Local energies for the transverse-field Ising model on a square with a triangular roof

The bonds ⟨ij⟩ are 1–2, 1–4, 1–5, 2–3, 2–5, 3–4. With Pauli matrices, H = Σ J ZᵢZⱼ − Σ h Xᵢ. Enclose the lowest eigenvalue E₀ for
  J = 2 on 3–4 and −1 elsewhere; h = 2 on sites 3, 4 and 3 elsewhere

Bounds are rounded outwards (lower ones down, upper ones up). Percentages come from the rounded numbers as printed.

No off-diagonal element is positive, so by Perron–Frobenius some ground state is nonnegative and has every symmetry. Up to the site permutation (1 2)(3 4), and flipping all spins, the amplitudes (with their weights) are ψ₁ on ↑↑↑↑↑ (2), ψ₂ on ↓↑↑↑↑ (4), ψ₃ on ↑↑↓↑↑ (4), ψ₄ on ↑↑↑↑↓ (2), ψ₅ on ↓↓↑↑↑ (2), ψ₆ on ↓↑↓↑↑ (4), ψ₇ on ↓↑↑↓↑ (4), ψ₈ on ↓↑↑↑↓ (4), ψ₉ on ↑↑↓↓↑ (2), ψ₁₀ on ↑↑↓↑↓ (4). The weight w counts the configurations that share an amplitude. H is symmetric for the squared norm Σ wψ², and ⟨H⟩ = Σ wψ(Hψ)/Σ wψ². On the amplitudes, H acts as
  (Hψ)₁ = −3ψ₁ − 6ψ₂ − 4ψ₃ − 3ψ₄
  (Hψ)₂ = −3ψ₁ + 3ψ₂ − 3ψ₅ − 2ψ₆ − 2ψ₇ − 3ψ₈
  (Hψ)₃ = −2ψ₁ − 5ψ₃ − 3ψ₆ − 3ψ₇ − 2ψ₉ − 3ψ₁₀
  (Hψ)₄ = −3ψ₁ + ψ₄ − 6ψ₈ − 4ψ₁₀
  (Hψ)₅ = −6ψ₂ + 5ψ₅ − 3ψ₉ − 4ψ₁₀
  (Hψ)₆ = −2ψ₂ − 3ψ₃ − 2ψ₆ − 2ψ₈ − 3ψ₁₀
  (Hψ)₇ = −2ψ₂ − 3ψ₃ − 6ψ₇ − 2ψ₈ − 3ψ₁₀
  (Hψ)₈ = −3ψ₂ − 3ψ₄ − 2ψ₆ − 2ψ₇ + 3ψ₈ − 3ψ₉
  (Hψ)₉ = −4ψ₃ − 3ψ₅ − 6ψ₈ + ψ₉
  (Hψ)₁₀ = −3ψ₃ − 2ψ₄ − 2ψ₅ − 3ψ₆ − 3ψ₇ − ψ₁₀
The row sums are −16, −10, −18, −12, −8, −12, −16, −10, −12, −14, so E₀ ≥ −18 (Gershgorin).

For any positive ψ, the lowest level is a weighted average of the entry-by-entry ratios Hψ/ψ, as the overlap of ψ with that nonnegative ground state shows. So the least ratio is a lower bound (Barta), while ⟨H⟩ is an upper bound. ψ = (4, 3, 5, 3, 3, 3, 5, 3, 3, 4) gives Hψ = (−59, −37, −75, −43, −28, −45, −69, −34, −44, −55), with ratios of about −14.75, −12.33, −15, −14.33, −9.33, −15, −13.8, −11.33, −14.67, −13.75. The least gives E₀ ≥ −15, and ⟨H⟩ = (−472 − 444 − 1500 − 258 − 168 − 540 − 1380 − 408 − 264 − 880)/(32 + 36 + 100 + 18 + 18 + 36 + 100 + 36 + 18 + 64) = −3157/229 ≤ −13.7860.

ψ = (15, 9, 20, 11, 8, 12, 17, 9, 11, 14) gives Hψ = (−212, −127, −281, −144, −103, −162, −240, −124, −147, −199), with ratios of about −14.13, −14.11, −14.05, −13.09, −12.875, −13.5, −14.12, −13.78, −13.36, −14.21. The least gives E₀ ≥ −199/14 ≥ −14.2143, and ⟨H⟩ = (−6360 − 4572 − 22480 − 3168 − 1648 − 7776 − 16320 − 4464 − 3234 − 11144)/(450 + 324 + 1600 + 242 + 128 + 576 + 1156 + 324 + 242 + 784) ≤ −13.9316.

Hence −14.2143 ≤ E₀ ≤ −13.9316, a gap of 3.2% of the trial energy's depth below the best unsymmetrized configuration (at −5). Numerically (uncertified) E₀ ≈ −13.9402, so the lower bound has 97% of the slack.